A particle in a floor plan of 15 rectangles

· · A B · ·
· · C D E ·
· · F G H I
J K L M N ·
· O · · · ·

The columns are 4, 1, 1, 3, 3 and 1 wide, and the rows, from the top, 1, 1, 1, 4 and 3 high. Bound the lowest eigenvalue λ of the continuum −∇² in the lettered region, with ψ = 0 on its walls. How is the kinetic energy shared between the directions?

Bounds, including the ranges in percent, are rounded outwards (lower ones down, upper ones up). Gaps and those ranges come from the printed bounds.

Enlarging the region lowers λ, so the enclosing 13×10 box gives λ ≥ π²(1/169 + 1/100) ≥ 0.1570. Rounding it into a disc of the same area 70 also lowers it (Faber–Krahn), so λ ≥ 2.4048²π/70 ≥ 0.2595. Along a wall-to-wall chord of length ℓ, the kinetic energy is at least π²/ℓ² per unit probability. Summed over the axis-parallel chords through a point, 1/ℓ² is 1/144 + 1/49 = 193/7056 in K, L and M; 1/144 + 1/36 = 5/144 in N; 1/64 + 1/49 = 113/3136 in F and G; 1/49 + 1/49 = 2/49 in C and D; 1/64 + 1/36 = 25/576 in H; 1/49 + 1/36 = 85/1764 in E; and no less in A, B, I, J and O. So λ ≥ 193π²/7056 ≥ 0.2699.

The inscribed 7×6 rectangle CDEFGHLMN gives λ ≤ 85π²/1764 ≤ 0.4756. A better trial state mixes the normalized ground states of three rectangles, each extended by zero: u₁ on CDEFGHLMN (7×6, level 0.4756), u₂ on JKLMN (12×4, level 0.6854) and u₃ on ABCDFGLM (4×7, level 0.8183). Where they overlap, (∫uᵢuⱼ, ∫∇uᵢ·∇uⱼ) is (0.576, 0.198) for u₁u₂; (0.671, 0.271) for u₁u₃; (0.481, 0.131) for u₂u₃. These are rounded to the safe side, and ψ = 10u₁ + 3u₂ + 2u₃ has ∫ψ² ≥ 180.172 and ∫|∇ψ|² ≤ 81.2938, so λ ≤ 0.4513.

Hersch's method gives each shared edge its own number p, and adds p∫ψ² over that edge to the energy on one side and −p∫ψ² on the other, which changes nothing in total. Each rectangle then separates into intervals with these Robin coefficients at their ends (∞ at walls), and λ is at least the lowest rectangle's level. The table gives each interval's two coefficients and its ground state, with rounded constants and coordinates measured within the rectangle, and adds up the exact levels, each rounded down.

rectangle | x ends: ground state | y ends: ground state | level ≥
A | (∞, −1.09): sinh(0.524x) | (−0.77, ∞): sin(0.812(1−y)) | −0.275 + 0.659 = 0.384
B | (1.09, ∞): sin(0.830(3−x)) | (−1.1, ∞): sinh(0.553(1−y)) | 0.689 − 0.307 = 0.382
C | (∞, −0.84): sin(0.682x) | (−0.48, 0.77): sinh(0.269(1−y) + 0.37) | 0.464 − 0.073 = 0.391
D | (0.84, 0.52): cos(0.571x − 0.97) | (−0.49, 1.1): sin(0.243(1−y) + 0.22) | 0.325 + 0.058 = 0.383
E | (−0.52, ∞): sinh(0.457(3−x)) | (−0.79, ∞): sin(0.777(1−y)) | −0.209 + 0.604 = 0.395
F | (∞, −0.62): sin(1.03x) | (−0.73, 0.48): cosh(0.808(1−y) + 0.68) | 1.057 − 0.653 = 0.404
G | (0.62, 0.27): cos(0.477x − 0.92) | (−0.21, 0.49): cos(0.402y + 0.48) | 0.227 + 0.161 = 0.388
H | (−0.27, 3.09): sin(0.165(3−x) + 0.053) | (−0.2, 0.79): cos(0.600y + 0.32) | 0.027 + 0.359 = 0.386
I | (−3.09, ∞): sinh(3.08(1−x)) | (∞, ∞): sin(πy) | −9.468 + 9.869 = 0.401
J | (∞, −0.5): sinh(0.479x) | (∞, ∞): sin(πy/4) | −0.230 + 0.616 = 0.386
K | (0.5, −0.43): sinh(0.376x + 0.98) | (3.08, ∞): sin(0.727(4−y)) | −0.142 + 0.529 = 0.387
L | (0.43, −0.29): sin(0.121x + 0.27) | (∞, 0.73): sin(0.611y) | 0.014 + 0.373 = 0.387
M | (0.29, 0.18): cos(0.371x − 0.66) | (∞, 0.21): sin(0.493y) | 0.137 + 0.243 = 0.380
N | (−0.18, ∞): sin(0.374(3−x)) | (∞, 0.2): sin(0.490y) | 0.139 + 0.239 = 0.378
O | (∞, ∞): sin(πx) | (∞, −3.08): sinh(3.08y) | 9.869 − 9.487 = 0.382

Hence λ ≥ 0.378, set by N. Subdividing tightens this. Each row below uses the optimal p on its grid for the lower bound, and Rayleigh–Ritz with piecewise biquadratic functions for the upper one. Graded parts grow as 1:3:5:… from both ends.

parts per side | numbers p | functions | lower | upper | gap/upper | time
1 | 19 | 39 | 0.383 | 0.408 | 6.1% | 6 ms
2 equal | 98 | 197 | 0.389 | 0.403 | 3.5% | 20 ms
4 equal | 436 | 873 | 0.3948 | 0.4007 | 1.5% | 50 ms
8 equal | 1832 | 3665 | 0.3975 | 0.4002 | 0.67% | 0.2 s
8 graded | 1832 | 3665 | 0.3986 | 0.3999 | 0.33% | 0.2 s
16 graded | 7504 | 15009 | 0.39945 | 0.39982 | 0.093% | 1.2 s

The certificate's 0.378 closes 83% of the gap between the chords' 0.2699 and the upper bound 0.39982.

Let T be the ground state's kinetic energy along the x axis. Multiplying that term by t is the same as dividing lengths along the axis by √t, and the new level is at most 0.39982 + (t − 1)T.

t | lower | upper | hence
0.25 | 0.27229 | 0.27257 | T ≤ 0.171
0.64 | 0.34314 | 0.34360 | T ≤ 0.158
0.81 | 0.37045 | 0.37099 | T ≤ 0.155
1.21 | 0.42915 | 0.42986 | T ≥ 0.139
1.44 | 0.46001 | 0.46082 | T ≥ 0.136
4 | 0.7268 | 0.7284 | T ≥ 0.108

With 0.39945 ≤ λ ≤ 0.39982, T is 34% to 39% of λ along x (the best trial state has 36.9%).